Testing a bound from the variance for a particle on the 4-sphere

(a) A particle on the unit 4-sphere has H = −∇² + V with V = cos θ + 2 cos²θ (ħ²/2m = 1), where θ is the angle from a pole. E₀ is its lowest energy. The ground state has no node, so work among functions of θ alone. Here ∇²ψ = ψ″ + 3ψ′ cot θ, with weight sin³θ. With c = cos θ ∈ [−1, 1], V = 2c² + c. The state ψ = 1 − c/2 has mean energy η and variance σ². Let C = η − σ²/4, which is Temple's formula with the free problem's first spacing. Prove or refute the claim E₀ ≥ C.
(b) As in (a), with V = 16 cos θ + 2 cos²θ (which becomes 2c² + 16c).

Bounds are rounded outwards (lower ones down, upper ones up), energy variances are rounded up, and in the proof C is rounded towards E₀. Gaps and percentages come from the rounded numbers as printed.

(a) For ψ = 1 − c/2, Hψ = −c³ + 3c²/2 − c. Averaging over the normalized measure, ⟨cⁿ⁺²⟩/⟨cⁿ⟩ = (n + 1)/(n + 5) and odd moments vanish, so ⟨c²⟩ = 1/5, ⟨c⁴⟩ = 3/35 and ⟨c⁶⟩ = 1/21. Then
  ‖ψ‖² = ⟨c²/4 − c + 1⟩ = 1/20 + 1 = 21/20
  (ψ, Hψ) = ⟨c⁴/2 − 7c³/4 + 2c² − c⟩ = 3/70 + 2/5 = 31/70
  ‖Hψ‖² = ⟨c⁶ − 3c⁵ + 17c⁴/4 − 3c³ + c²⟩ = 1/21 + 51/140 + 1/5 = 257/420
so η = (31/70)/(21/20) = 62/147 and σ² = (257/420)/(21/20) − (62/147)² < 0.405. Exactly, σ² = 8749/21609, so C = 62/147 − (8749/21609)/4 = 27707/86436 < 0.32055. Temple's inequality would need a proof that the rest of the spectrum in this sector lies above 62/147 + 4 = 650/147.

For real W(θ), integrating ‖ψ′ + Wψ‖² by parts gives H = A†A + U, with A = d/dθ + W and U = V + div W − W², where div W = W′ + 3W cot θ. As A†A ≥ 0, E₀ ≥ inf U, and a number lies under U if the difference can be written with no negative term. With W = (bc + a) sin θ, U = b²c⁴ + 2abc³ + (a² − b² + 5b + 2)c² + (−2ab + 4a + 1)c − a² − b, and inf U is largest near a = −0.215 and b = −0.379. For W = (−3c/8 − 17/80) sin θ,
  div W = −15c²/8 − 17c/20 + 3/8 and W² = −9c⁴/64 − 51c³/320 + 611c²/6400 + 51c/320 + 289/6400
  U = 9c⁴/64 + 51c³/320 + 189c²/6400 − 3c/320 + 2111/6400
  U − 329/1000 = (c − 1/10)²[(9/64)(c + 2/3)² + 1/1280] + (3/1280)(c + 3/10)² ≥ 0
so E₀ ≥ 329/1000 = 0.329. That exceeds C, so the claim is true here.

Upper bound. The mean energy of any trial state is at least E₀. Take ψ = 1 − c/4, so that ψ′ = (1/4) sin θ. Averaging over the normalized measure, ⟨cⁿ⁺²⟩/⟨cⁿ⟩ = (n + 1)/(n + 5) and odd moments vanish, so ⟨c²⟩ = 1/5 and ⟨c⁴⟩ = 3/35. Then
  norm = ⟨c²/16 − c/2 + 1⟩ = 1/80 + 1 = 81/80
  kinetic = ⟨−c²/16 + 1/16⟩ = −1/80 + 1/16 = 1/20
  potential = ⟨c⁴/8 − 15c³/16 + 3c²/2 + c⟩ = 3/280 + 3/10 = 87/280
and E₀ ≤ (1/20 + 87/280)/(81/80) = 202/567 < 0.35627.

A more flexible state does better. Take ψ = 1 − c/5 − c²/6, so that ψ′ = (c/3 + 1/5) sin θ. With ⟨c⁶⟩ = 1/21 as well,
  norm = ⟨c⁴/36 + c³/15 − 22c²/75 − 2c/5 + 1⟩ = 1/420 − 22/375 + 1 = 3303/3500
  kinetic = ⟨−c⁴/9 − 2c³/15 + 16c²/225 + 2c/15 + 1/25⟩ = −1/105 + 16/1125 + 1/25 = 352/7875
  potential = ⟨c⁶/18 + 29c⁵/180 − 13c⁴/25 − 82c³/75 + 8c²/5 + c⟩ = 1/378 − 39/875 + 8/25 = 1877/6750
and E₀ ≤ (352/7875 + 1877/6750)/(3303/3500) = 30502/89181 < 0.34203.

So 0.32900 ≤ E₀ ≤ 0.34203, a gap of 2.8% of the zero-point energy (0.467). Numerically (uncertified) E₀ ≈ 0.341772. On the same scale the lower bound misses it by 2.7%, and the upper bounds 0.35627 and 0.34203 by 3.1% and 0.055%. C ≈ 0.320549 lies below the numerical E₀ by 4.5% of that scale. The next level in this sector is near 4.84, against η ≈ 0.422.

(b) For ψ = 1 − c/2, (H + 2)ψ = −c³ − 6c² + 13c + 2. Averaging over the normalized measure, ⟨cⁿ⁺²⟩/⟨cⁿ⟩ = (n + 1)/(n + 5) and odd moments vanish, so ⟨c²⟩ = 1/5, ⟨c⁴⟩ = 3/35 and ⟨c⁶⟩ = 1/21. Then
  ‖ψ‖² = ⟨c²/4 − c + 1⟩ = 1/20 + 1 = 21/20
  (ψ, (H + 2)ψ) = ⟨c⁴/2 + 2c³ − 25c²/2 + 12c + 2⟩ = 3/70 − 5/2 + 2 = −16/35
  ‖(H + 2)ψ‖² = ⟨c⁶ + 12c⁵ + 10c⁴ − 160c³ + 145c² + 52c + 4⟩ = 1/21 + 6/7 + 29 + 4 = 712/21
so η = −2 + (−16/35)/(21/20) = −358/147 and σ² = (712/21)/(21/20) − (64/147)² < 32.2. Exactly, σ² = 693664/21609, so C = −358/147 − (693664/21609)/4 < −10.46. Temple's inequality would need a proof that the rest of the spectrum in this sector lies above −358/147 + 4 = 230/147.

With W = a sin θ, U = (a² + 2)c² + (4a + 16)c − a², and inf U is largest near a = −2.05. For W = −2 sin θ,
  div W = −8c and W² = 4 − 4c²
  U = 6c² + 8c − 4
  U + 20/3 = 6c² + 8c + 8/3 = 6(c + 2/3)² ≥ 0
so E₀ ≥ −20/3 > −6.67. That exceeds C, so the claim is true here.

Upper bound. Take ψ = 1 − 2c, so that ψ′ = 2 sin θ. Averaging over the normalized measure, ⟨cⁿ⁺²⟩/⟨cⁿ⟩ = (n + 1)/(n + 5) and odd moments vanish, so ⟨c²⟩ = 1/5 and ⟨c⁴⟩ = 3/35. Then
  norm = ⟨4c² − 4c + 1⟩ = 4/5 + 1 = 9/5
  kinetic = ⟨−4c² + 4⟩ = −4/5 + 4 = 16/5
  potential = ⟨8c⁴ + 56c³ − 62c² + 16c⟩ = 24/35 − 62/5 = −82/7
and E₀ ≤ (16/5 − 82/7)/(9/5) = −298/63 < −4.73.

A more flexible state does better. Take ψ = 1 − 4c + 4c², so that ψ′ = (4 − 8c) sin θ. With ⟨c⁶⟩ = 1/21 as well,
  norm = ⟨16c⁴ − 32c³ + 24c² − 8c + 1⟩ = 48/35 + 24/5 + 1 = 251/35
  kinetic = ⟨−64c⁴ + 64c³ + 48c² − 64c + 16⟩ = −192/35 + 48/5 + 16 = 704/35
  potential = ⟨32c⁶ + 192c⁵ − 464c⁴ + 368c³ − 126c² + 16c⟩ = 32/21 − 1392/35 − 126/5 = −6662/105
and E₀ ≤ (704/35 − 6662/105)/(251/35) = −4550/753 < −6.04.

So −6.67 ≤ E₀ ≤ −6.04, a gap of 8.1% of the zero-point energy (7.76). Numerically (uncertified) E₀ ≈ −6.245. On the same scale the lower bound misses it by 5.5%, and the upper bounds −4.73 and −6.04 by 20% and 2.6%. C ≈ −10.461 lies below the numerical E₀ by 54% of that scale. The next level in this sector is near 3.10, against η ≈ −2.44.